12 repelling beads joined by 24 springs into a circulant graph

Classical beads a to l move in a plane. Each of the springs ab, ag, aj, ak, bc, bh, bl, cd, cj, cl, de, dh, di, ef, eh, el, fg, fi, fk, gh, gi, ij, jk, kl has the energy r²/2, and each of the 66 pairs of beads adds 1/r, r being their distance. Springs can cross. Enclose the lowest energy E₀.

Bounds are rounded outwards (lower ones down, upper ones up), the best c down, and energies in other dimensions up. Unless stated otherwise, gaps come from the printed bounds.

For any w > 0, 1/r ≥ m(w) − wr²/2 with m = (3/2)w^(1/3), and equality at w = 1/r³. Giving each pair a weight w leaves Σ m(w) plus a quadratic form in the positions, with the matrix Ω = L − L(w), where L is the springs' graph Laplacian and L(w) that of the weights. So Ω ⪰ 0 proves E₀ ≥ Σ m(w).

Equal weights. The degrees are 4, 4, 4, 4, 4, 4, 4, 4, 4, 4, 4, 4, and det(λ − L) = λ(λ − 2)²(λ − 3)²(λ − 4)(λ − 5)⁴(λ − 7)². Its lowest nonzero root, 2, must cover the eigenvalue 12w of L(w), so w = 0.1666 (rounded down) and E₀ ≥ 54.47.

Paths. There are 24, 30, 12 pairs at graph distances D = 1, 2, 3. Try w = c/D³. By Cauchy–Schwarz a pair's r² is at most D times the sum of r² along a shortest path, so it loads each spring there by c/D², shared equally among such paths. The loads, divided by c, are
ab ag bh cd cj di ef el fk gh ij kl: 1 + 3/4 + 2/9 = 1.9722
aj ak bc bl cl de dh eh fg fi gi jk: 1 + 2/4 + 1/9 = 1.6111
Loads up to 1 keep Ω ⪰ 0, so c ≈ 0.5070. The unrounded c gives m ≈ 1.1961, 0.5981, 0.3987 and E₀ ≥ 51.43. Testing Ω directly allows c = 0.69, for 56.99.

Free weights. E is convex in the Gram matrix of the beads, so its minimum in 11 dimensions is easy to find, and its unrounded distances give the best w, here rounded down.
pairs | D | r | w | m | r in 2D
ab ag bh cd cj di ef el fk gh ij kl | 1 | 1.387 | 0.374 | 1.0807 | 1.48–1.80
aj ak bc bl cl de dh eh fg fi gi jk | 1 | 1.192 | 0.59 | 1.2581 | 0.86–1.02
ac af ai al bd be bj bk ce ch ck df dg dl eg ei fh fj gj gk hi hl ik jl | 2 | 1.829 | 0.163 | 0.8194 | 0.87–2.69
ah bg ci dj ek fl | 2 | 1.961 | 0.132 | 0.7637 | 2.28–2.62
ad ae bf bi cf cg dk ej gl hj hk il | 3 | 2.295 | 0.0827 | 0.6535 | 1.45–3.15
Ω has the diagonal 1.123, 1.123, 1.123, 1.123, 1.123, 1.123, 1.123, 1.123, 1.123, 1.123, 1.123, 1.123, and exact elimination finds only the positive pivots 1.12, 0.774, 0.967, 0.745, 0.849, 0.523, 0.384, 0.01, 0.02, 0.008, 0.02. So E₀ ≥ 60.15. Weights of 14 digits (0.02 s) give 60.19, and with the best of 150 descents in 2D,
60.19 ≤ E₀ ≤ 65.38.

Relative to the upper bound, the gap is 17% with equal weights, 21% with paths, 13% with the best c and 7.9% with free weights. The relaxed optimum spans 4 dimensions (numerically), with Σx² = 5.77, 5.77, 2.84, 2.84 along its principal axes. The trial has Σx² = 10.3, 9.64. Of the gap, from unrounded values, 1.4% is the quadratic form Ω, and the tangents lose 98.6%, led by the rows of ac (55.1%), aj (18.4%) and ad (11.9%). The best energies found in 1D (86.37) and in 3D (61.82) obey the same bound.